Classical Heisenberg spins on the diamond lattice, with J₁ and J₄

The infinite diamond lattice has sites (0,0,0), (1,1,1), repeated with periods (2,2,0), (2,0,2) and (0,2,2), with metric R² = x² + y² + z². Each site has a classical unit vector S in three dimensions, and H = Σ J Sᵢ·Sⱼ, counting each pair once, with couplings labelled by symmetry class.

class | R² | example | pairs per site
1 | 3 | (0,0,0) to (1,1,1) | 2
4 | 16 | (0,0,0) to (4,0,0) | 3

Bound the ground-state energy per site, E₀, for (J₁, J₄) = (4, 1), (−8, 1), (6, 1) and (−4, 1).

Upper bounds given as decimals are rounded up. Gaps come from the printed bounds.

The Luttinger–Tisza method relaxes |S| = 1 on every site to ⟨|S|²⟩ = 1 on average. The energy is then a quadratic form in Fourier modes, so E₀ ≥ min λ(k), where λ is the lowest eigenvalue of Λ = ½ Σ J e^(ik·r), summed over the separations r from one sublattice to another. Here k·r = ux + vy + wz, and the sublattices are those of (0,0,0) and (1,1,1). The nonzero upper entries are
Λ₁₁ = Λ₂₂ = J₄(cos 4u + cos 4v + cos 4w)
Λ₁₂ = 2J₁(cos u cos v cos w − i sin u sin v sin w)

Symmetric points of the zone, with some exact eigenvalues, are:
k₁ = (0°, 0°, 0°): 3J₄ − 2J₁, 2J₁ + 3J₄
k₂ = (90°, 0°, 0°): 3J₄ (×2)
k₃ = (90°, 45°, 0°): J₄ (×2)
k₄ = (45°, 45°, 45°): −J₁ − 3J₄, J₁ − 3J₄

For (4, 1), in terms of each class's mean C = ⟨Sᵢ·Sⱼ⟩, the energy per site is E = 8C₁ + 3C₄ ≥ −11. A squared sum of the spins a, b, c, … of a cluster is never negative, and averaging it over the cluster's symmetry images constrains these means. Brackets give the classes of its pairs.
On the square a (2,−2,0), b (0,0,0), c (4,0,0), d (2,2,0) [ab, ac, bd, cd in a further class 2, with R² = 8; ad, bc in 4], ⟨|b + c − a − d|²⟩ = 4 + 4C₄ − 8C₂, so 1 + C₄ − 2C₂ ≥ 0. On the 6-site cluster a (2,−2,0), b (0,0,0), c (4,0,0), d (1,1,1), e (2,0,2), f (0,2,2) [bd, de, df in 1; ab, ac, ae, be, bf, ce, ef in 2; ad, cd in a further class 3, with R² = 11; bc in 4; af, cf in a further class 6, with R² = 24], ⟨|2b + c + 2d + e + f − a|²⟩ = 12 + 16C₁ + 4C₄ + 4C₂, so 3 + 4C₁ + C₄ + C₂ ≥ 0. Adding these two with weights 1 and 2 cancels C₂ and leaves L₁ = 7 + 8C₁ + 3C₄ ≥ 0. So E + 7 = L₁ ≥ 0.
In floating point, λ = −5, 3, 1, −7 at the symmetric points. The least found is −7, at k₄.
Collinear spins at azimuth k·r + φ on the site at r (one φ for each sublattice), with k = (45°, 45°, 45°), φ = (0°, −135°), all at polar angle 90° (as whenever none is given), have C = (−1/2, −1) and E = −7. So E₀ = −7. Relative to the size of the upper bound, the gaps were 57% (bonds) and 0 (squares). The lower bound used only ⟨|S|²⟩ = 1, so it holds for every mode. The uniform mode has eigenvalue 11, so at magnetization M, E ≥ −7 + 18M², and a field h ≥ 36, which adds −hM, saturates the spins.

For (−8, 1), E = −16C₁ + 3C₄ ≥ −19.
On a (1,−1,−1), b (0,0,0), c (4,0,0), d (1,1,1) [ab, bd in 1; ad in 2; ac, cd in 3; bc in 4], ⟨|3b + c − 2a − 2d|²⟩ = 18 − 24C₁ + 6C₄ + 8C₂ − 8C₃, so 9 − 12C₁ + 3C₄ + 4C₂ − 4C₃ ≥ 0. On a (1,−1,−1), b (0,0,0), c (4,0,0), d (2,2,0), e (3,−1,1), f (1,1,1), g (2,0,2) [ab, bf, ce, df, eg, fg in 1; ae, af, bd, bg, cd, cg, dg, ef in 2; ac, ad, ag, be, cf, de in 3; bc in 4], ⟨|a − b + c − d − 2e + f + g|²⟩ = 10 − 12C₁ − 2C₄ − 8C₂ + 12C₃, so 5 − 6C₁ − C₄ − 4C₂ + 6C₃ ≥ 0. On a (1,−1,−1), b (2,−2,0), c (0,0,0), d (4,0,0), e (2,2,0), f (1,1,1), g (2,0,2) [ab, ac, cf, ef, fg in 1; af, bc, bd, bg, ce, cg, de, dg, eg in 2; ad, ae, ag, bf, df in 3; be, cd in 4], ⟨|2b + e + f − a − c − d − g|²⟩ = 10 − 4C₁ + 6C₄ − 16C₂ + 4C₃, so 5 − 2C₁ + 3C₄ − 8C₂ + 2C₃ ≥ 0. Adding these three with weights 5, 3 and 1 cancels C₂ and C₃ and leaves 65 − 80C₁ + 15C₄ ≥ 0, or L₂ = 13 − 16C₁ + 3C₄ ≥ 0. So E + 13 = L₂ ≥ 0.
Here λ = −13, 3, 1, −11 at the symmetric points. The least found is −13, at k₁.
Collinear spins with k = (0°, 0°, 0°), φ = (0°, 0°) have C = (1, 1) and E = −13. So E₀ = −13. The gaps were 46% (bonds) and 0 (squares).

For (6, 1), E = 12C₁ + 3C₄ ≥ −15.
On the square a (2,−2,0), b (0,0,0), c (4,0,0), d (2,2,0) [ab, ac, bd, cd in 2; ad, bc in 4], ⟨|b + c − a − d|²⟩ = 4 + 4C₄ − 8C₂, so 1 + C₄ − 2C₂ ≥ 0. On the centred tetrahedron a (0,0,0), b (2,2,0), c (1,1,1), d (2,0,2), e (0,2,2) [ac, bc, cd, ce in 1; ab, ad, ae, bd, be, de in 2], ⟨|a + b + 3c + d + e|²⟩ = 13 + 24C₁ + 12C₂ ≥ 0. Adding these two with weights 6 and 1 cancels C₂ and leaves L₃ = 19 + 24C₁ + 6C₄ ≥ 0. So E + 19/2 = (1/2)L₃ ≥ 0.
Here λ = −9, 3, 1, −9 at the symmetric points. The least found is −19/2, at k = (24.9°, 24.9°, 24.9°).
Coplanar spins with k = (24.9°, 24.9°, 24.9°), φ = (0°, −174.3°) have C = (−0.74997, −0.16677) and E ≤ −9.4999. So −19/2 ≤ E₀ ≤ −9.4999. The gaps were 58% (bonds) and 0.0011% (squares, at the level of rounding).

For (−4, 1), E = −8C₁ + 3C₄ ≥ −11.
On the square a (2,−2,0), b (0,0,0), c (4,0,0), d (2,2,0) [ab, ac, bd, cd in 2; ad, bc in 4], ⟨|b + c − a − d|²⟩ = 4 + 4C₄ − 8C₂, so 1 + C₄ − 2C₂ ≥ 0. On a (2,−2,0), b (0,0,0), c (4,0,0), d (1,1,1), e (2,0,2), f (0,2,2) [bd, de, df in 1; ab, ac, ae, be, bf, ce, ef in 2; ad, cd in 3; bc in 4; af, cf in 6], ⟨|2b + c + e + f − a − 2d|²⟩ = 12 − 16C₁ + 4C₄ + 4C₂, so 3 − 4C₁ + C₄ + C₂ ≥ 0. Adding these two with weights 1 and 2 cancels C₂ and leaves L₄ = 7 − 8C₁ + 3C₄ ≥ 0. So E + 7 = L₄ ≥ 0.
Here λ = −5, 3, 1, −7 at the symmetric points. The least found is −7, at k₄.
Collinear spins with k = (45°, 45°, 45°), φ = (0°, 45°) have C = (1/2, −1) and E = −7. So E₀ = −7. The gaps were 57% (bonds) and 0 (squares).